Gap at charge neutrality of a Dirac cone in a rectangular superlattice with plane group p2mg

In the infinite plane, H = σ·p + U + mσz with p = −i∇ and

U = 0.4 C₁
m = 0.5 + 0.3 C₂
C₁ = cos y
C₂ = sin x sin 2y

The coordinates are the phases of the reciprocal basis vectors b₁ and b₂, the second anticlockwise of the first, and energies are in units of ħ|b₁| times the cone's velocity. Reciprocal vectors G = (h, j) have integer entries, and |G|² = h² + 0.5j². Number the bands in order as …, −1, 1, …, continuing from the bare cones. Bound Δ = min E₁(k) − max E₋₁(k).

Bounds, including those on ‖W‖ and |k| below, are rounded outwards (lower ones down, upper ones up). Percentages and bounds on Δ come from the printed numbers.

Subdivision bounds the two entries of W = U + mσz: −0.11 ≤ 0.5 + 0.4 C₁ + 0.3 C₂ ≤ 1.11 and −1.11 ≤ −0.5 + 0.4 C₁ − 0.3 C₂ ≤ 0.11. So ‖W‖ ≤ 1.11.

H has no lowest level, so a truncated matrix A gives no bound by itself. In the window |E| < 0.64, and for |k| ≤ 0.613, an omitted wave keeps a margin d = |G| − 0.613 − 1.11 − 0.64. If every d is positive, the omitted block of H − E has an inverse between ±1/d, even while W is being switched on. So by the Schur complement, with N states kept, bands −1 and 1 lie between levels N/2 and N/2 + 1 of A − R and the same levels of A + R, where R = Σ W|p⟩⟨p|W/d over the omitted states. A bound counts only if it falls inside the window. Where a coarse search puts the edges:

states | least d | E₋₁ at Γ, in A | certified | E₁ at Γ, in A | certified
22 | (√3 − 0.613) − 1.75 ≈ −0.63 | −0.3727 | no bound | 0.3727 | no bound
46 | (√5.5 − 0.613) − 1.75 ≈ −0.02 | −0.3663 | no bound | 0.3663 | no bound
94 | (√11 − 0.613) − 1.75 ≈ 0.95 | −0.36653 | [−0.36657, −0.36648] | 0.36653 | [0.36648, 0.36657]

In A, E₋₁ is too low with 22 states and too high with 46 states, and E₁ is too low with 46 states and too high with 22 states. The lattice's symmetries, with the spin turned to match and time reversed for each reflection, leave 1/4 of the zone, a quadrilateral with corners Γ = (0, 0), Y = (0, 1/2), X = (1/2, 0) and S = (1/2, 1/2).

k | bare cones | E₋₁ | E₁
Γ | 0, 0 | [−0.367, −0.366] | [0.366, 0.367]
Y | −0.35, 0.35 | [−0.403, −0.401] | [0.401, 0.403]
X | −0.50, 0.50 | [−0.538, −0.536] | [0.536, 0.538]
S | −0.61, 0.61 | [−0.550, −0.549] | [0.549, 0.550]

A is affine in k. On a triangle, the top Ritz value of A + R in the centre's states up to band −1 is convex, and so greatest at a corner. Six triangles give E₋₁ ≤ −0.340:

corners | top Ritz value there
Γ, (0, 1/4), (1/4, 1/4) | −0.348, −0.374, −0.403
Γ, (1/4, 0), (1/4, 1/4) | −0.340, −0.406, −0.412
(0, 1/4), Y, (1/4, 1/4) | −0.375, −0.389, −0.402
(1/4, 0), X, (1/4, 1/4) | −0.407, −0.519, −0.412
(1/4, 1/4), Y, S | −0.418, −0.356, −0.510
(1/4, 1/4), X, S | −0.411, −0.513, −0.529

For E₁, add to A − R a large multiple of the projector on the centre's states up to band −1. By its rank, the least eigenvalue is still at most the level that bounds E₁. That is concave, and so least at a corner. Six triangles give E₁ ≥ 0.340:

corners | least eigenvalue there
Γ, (0, 1/4), (1/4, 1/4) | 0.348, 0.374, 0.403
Γ, (1/4, 0), (1/4, 1/4) | 0.340, 0.406, 0.412
(0, 1/4), Y, (1/4, 1/4) | 0.375, 0.389, 0.402
(1/4, 0), X, (1/4, 1/4) | 0.407, 0.519, 0.412
(1/4, 1/4), Y, S | 0.418, 0.356, 0.509
(1/4, 1/4), X, S | 0.411, 0.512, 0.529

Conversely, E₋₁ ≥ −0.36657 at Γ and E₁ ≤ 0.36657 there too, so Δ ≤ 0.73314. The slack is the distance to that, as a share of its size. Now bisect the worst cell repeatedly, each half keeping its parent's bound if that is better.

triangles | max E₋₁ ≤ | min E₁ ≥ | Δ ≥ | slack | time
6 + 6 | −0.340 | 0.340 | 0.680 | 7.2% | 0.2 s
24 + 24 | −0.36640 | 0.36640 | 0.73280 | 0.046% | 0.99 s

So 0.73280 ≤ Δ ≤ 0.73314. Discarding the cells whose bounds rule them out puts the maximum within 0.039 of Γ and the minimum within 0.039 of Γ, up to symmetry.